A one-dimensional cluster ABC with contact forces

The real line holds one particle A of mass 1, one particle B of mass 9 and one particle C of mass 1. H = Σpᵢ²/2mᵢ + Σgᵢⱼδ(xᵢ − xⱼ) over three pairs (ħ = 1), where g(AB) = −1, g(AC) = −4 and g(BC) = −2. Is ABC stable, and where is the bottom E of its spectrum?

Decimal bounds, including those on the margin of stability, are rounded outwards (lower ones down, upper ones up). Percentages come from the printed bounds.

A pair of reduced mass μ has the cusp exp(−κ|x|), with κ = −μg: κ(AB) = 1 × 9/10 = 9/10, κ(AC) = 4 × 1/2 = 2 and κ(BC) = 2 × 9/10 = 9/5. So AB is bound at −½ × 9/10 × 1 = −9/20, AC is bound at −½ × 2 × 4 = −4 and BC is bound at −½ × 9/5 × 2 = −9/5.

Hall–Post: the internal kinetic energy is the sum of the pairs' relative ones with weights (mᵢ + mⱼ)/11, and each weight divides that pair's energy. That gives E ≥ −(9/20)/(10/11) − 4/(2/11) − (9/5)/(10/11) = −979/40 = −24.4750.

Barta: E is at least the least Hψ/ψ of any positive ψ. The product ψ of the three cusps cancels every δ, and decays in each gap at the rate a = Σκ of the pairs spanning it. With vᵢ = −∂ᵢ ln ψ/mᵢ, the three orderings up to reflection have
ordering | a | v | Hψ/ψ = −Σ½mv² | probability
ABC | 29/10, 19/5 | −29/10, −1/10, 19/5 | −841/200 − 9/200 − 361/50 = −1147/100 | 27/94
ACB | 29/10, 27/10 | −29/10, 1/5, 3/10 | −841/200 − 1/50 − 81/200 = −463/100 | 19/47
BAC | 27/10, 19/5 | −3/10, −11/10, 19/5 | −81/200 − 121/200 − 361/50 = −823/100 | 29/94
The least value, in ABC, proves E ≥ −1147/100 = −11.4700. The probabilities go as 1/Πa, and averaging gives E ≤ −7243/940 ≤ −7.7053.

The v need not be a gradient. Squaring ∂ᵢ + mᵢvᵢ proves E ≥ −max Σ½mv² whenever the separation speeds of two neighbours, before and after their exchange, add up to at least −2g: 2 for AB, 8 for AC and 4 for BC. The optimum rounds to this, with v reversed and negated in mirror images.
ordering | v | Σ½mv²
ABC | −2.42, −0.08, 3.19 | 8.04505
ACB | −3.77, −0.28, 0.45 | 8.0569
BAC | −0.35, −0.69, 3.82 | 8.0855
In ABC, for instance, AB has 2.34 − 0.34 = 2 with BAC and BC has 3.27 + 0.73 = 4 with ACB. Hence E ≥ −8.0855.

For an upper bound, let the rate in a gap depend freely on the two groups that it separates: a = 3.1 for A–BC, 3.2 for B–AC and 3.6 for C–AB.
ordering | probability, rounded to sum to 1 | v | Σ½mv² | contacts Σga
ABC | 0.3232 | −3.1, −1/18, 3.6 | 11.30 | −3.1 − 7.2 = −10.3
ACB | 0.3637 | −3.1, −0.1, 16/45 | 5.379 | −12.4 − 6.4 = −18.8
BAC | 0.3131 | −16/45, −0.4, 3.6 | 7.129 | −3.2 − 14.4 = −17.6
The unrounded entries give E ≤ −7.8363, and sums of 3, 8 and 24 such functions give −7.8692, −7.9177 and −7.9324 (0.39 s).

Against E ≤ −7.9324, relative gaps are 209% for Hall–Post, 45% for Barta and 1.6% for the unrounded v, whose bound is −8.0609 (5 ms). Uncertified, the optimum's multipliers (and the trial state) give probability 0.390 (0.354) to ABC, 0.307 (0.344) to ACB and 0.303 (0.302) to BAC, while ⟨δ⟩ is 1.89 (1.97) for AB, 2.31 (2.28) for AC and 2.49 (2.39) for BC.

Thresholds are −4 for B + AC, −9/5 for A + BC and −9/20 for C + AB. So ABC is stable, by at least 3.9324 and at most 4.0609, against B + AC.